Stability against breakup of charges (+2, −1, −1, −1) of masses (1.5, 1, 1, 1) in a plane

Four point charges move in a continuous plane, with H = Σ pᵢ²/2mᵢ + Σᵢ<ⱼ qᵢqⱼ/rᵢⱼ and ħ = 1. Particles 1 to 4 have charges +2, −1, −1, −1 and masses 1.5, 1, 1, 1. E is the bottom of the spectrum, at zero total momentum. No exclusion principle is imposed, as if identical particles were bosons or all had different internal states. Labels such as 12 name groups of particles. Is there a bound state, and by how much?

All bounds are rounded outwards (lower ones down, upper ones up), with T and the required −V rounded up. Percentages come from the printed numbers and, except the first trial function's, are rounded down.

By the HVZ theorem the continuum starts at the lowest breakup into two fragments. A trial energy proves binding only against lower bounds on those. A fragment with no attraction counts as 0, and a pair with attraction −g/r and ν = 1/mᵢ + 1/mⱼ has −2g²/ν. Triples are bounded below by a verified local energy (Barta) or by their pairs. Upper bounds come from Gaussians or from their own breakups. Rounded outwards:
12, 13, 14: g = 2, ν = 5/3, energy −4.8
123, 124, 134: [−7.1999, −7.1738], at least 49% below its pair 12

The breakups, up to symmetry, are:
fragments | their charges | energy
123 + 4 | 0, −1 | [−7.1999, −7.1738]
12 + 34 | +1, −2 | −4.8
234 + 1 | −3, +2 | 0
The lowest is 123 + 4.

A first trial function is exp(−Σ aᵢⱼrᵢⱼ²), with a₁₂ = a₁₃ = a₁₄ = 0.95 and the rest zero. Its kinetic energy is Σaν ≈ (3 × 0.95 × 5/3) ≈ 4.75. Each ⟨1/r⟩ is √(2π/Ω), where Ω is the pair's resistance in a network of conductances aᵢⱼ: Ω₁₂ = Ω₁₃ = Ω₁₄ = 1.053, Ω₂₃ = Ω₂₄ = Ω₃₄ = 2.105. The potential energy is −6 × 2.443 + 3 × 1.728 ≈ −9.47. The total, about −4.72, is 34% short of −7.1999.

Sums of such Gaussians, symmetrized and with every aᵢⱼ locally optimized as a random search adds terms, under a growing cap on their widths, give in ball arithmetic the upper bounds U. Margins are relative, and rounded down.
Gaussians | U | margin below −7.1999 | below −7.1738 (no proof) | seconds
1 | −6.43 | −10.7% | −10.4% | 0.03
3 | −7.55 | 4.86% | 5.24% | 0.09
8 | −7.73 | 7.36% | 7.75% | 0.4
20 | −7.7633 | 7.82% | 8.21% | 1.5
60 | −7.7686 | 7.89% | 8.29% | 4.2
200 | −7.7688 | 7.90% | 8.29% | 13

U first passes −7.1999 with three Gaussians. The system is bound, by at least 0.568. A separate splitting of H into triples gives E ≥ −8.251, so the binding energy is at most 1.08.

In the last trial state (⟨1/r⟩ is rounded so as to raise the energy, and ⟨r⟩ is uncertified):
pairs | qᵢqⱼ | ⟨1/r⟩ | ⟨r⟩ | ⟨r⟩ of the pair alone
12, 13, 14 | −2 | 3.4319 | 0.684 | 0.417
23, 24, 34 | +1 | 1.6846 | 1.03 | –
Its potential energy is thus V ≤ −15.537, and its kinetic energy is found to be T ≤ 4.4292/m₁ + 1.6054/m₂ + 1.6054/m₃ + 1.6054/m₄. For other masses the same state, best dilated, gives E ≤ −V²/(4T). That proves binding if it's below each breakup whose fragments don't have opposite charges, since a 1/r tail binds any that do. For a fragment of three or more, lighter particles keep the lower bound, and ones f times as heavy at worst multiply it by f. For example:
change | T | E ≤ | those breakups ≥ | verdict
m₁ × 0.5 | 10.722 | −5.628 | −7.200 (123 + 4) | undecided
m₁ × 0.9 | 8.0971 | −7.453 | −7.200 (123 + 4) | bound
m₁ × 1.1 | 7.5006 | −8.045 | −7.920 (123 + 4) | bound
m₁ × 2 | 6.2926 | −9.590 | −14.400 (123 + 4) | undecided
m₂ × 0.5 | 9.3744 | −6.437 | −7.200 (123 + 4) | undecided
m₂ × 0.9 | 7.9474 | −7.593 | −7.200 (123 + 4) | bound
m₂ × 1.1 | 7.6231 | −7.916 | −7.920 (123 + 4) | undecided
m₂ × 2 | 6.9663 | −8.663 | −14.400 (123 + 4) | undecided
m₂, m₃ and m₄ × 0.5 | 12.586 | −4.794 | −7.200 (123 + 4) | undecided
m₂, m₃ and m₄ × 0.9 | 8.3042 | −7.267 | −7.200 (123 + 4) | bound
m₂, m₃ and m₄ × 1.1 | 7.3312 | −8.231 | −7.920 (123 + 4) | bound
m₂, m₃ and m₄ × 2 | 5.3609 | −11.257 | −14.400 (123 + 4) | undecided
At the original masses it's enough that −V ≥ 14.959 > √(4 × 7.7690 × 7.1999). The repulsions add up to at most 5.054 and can only raise thresholds, so they could all be 11% stronger.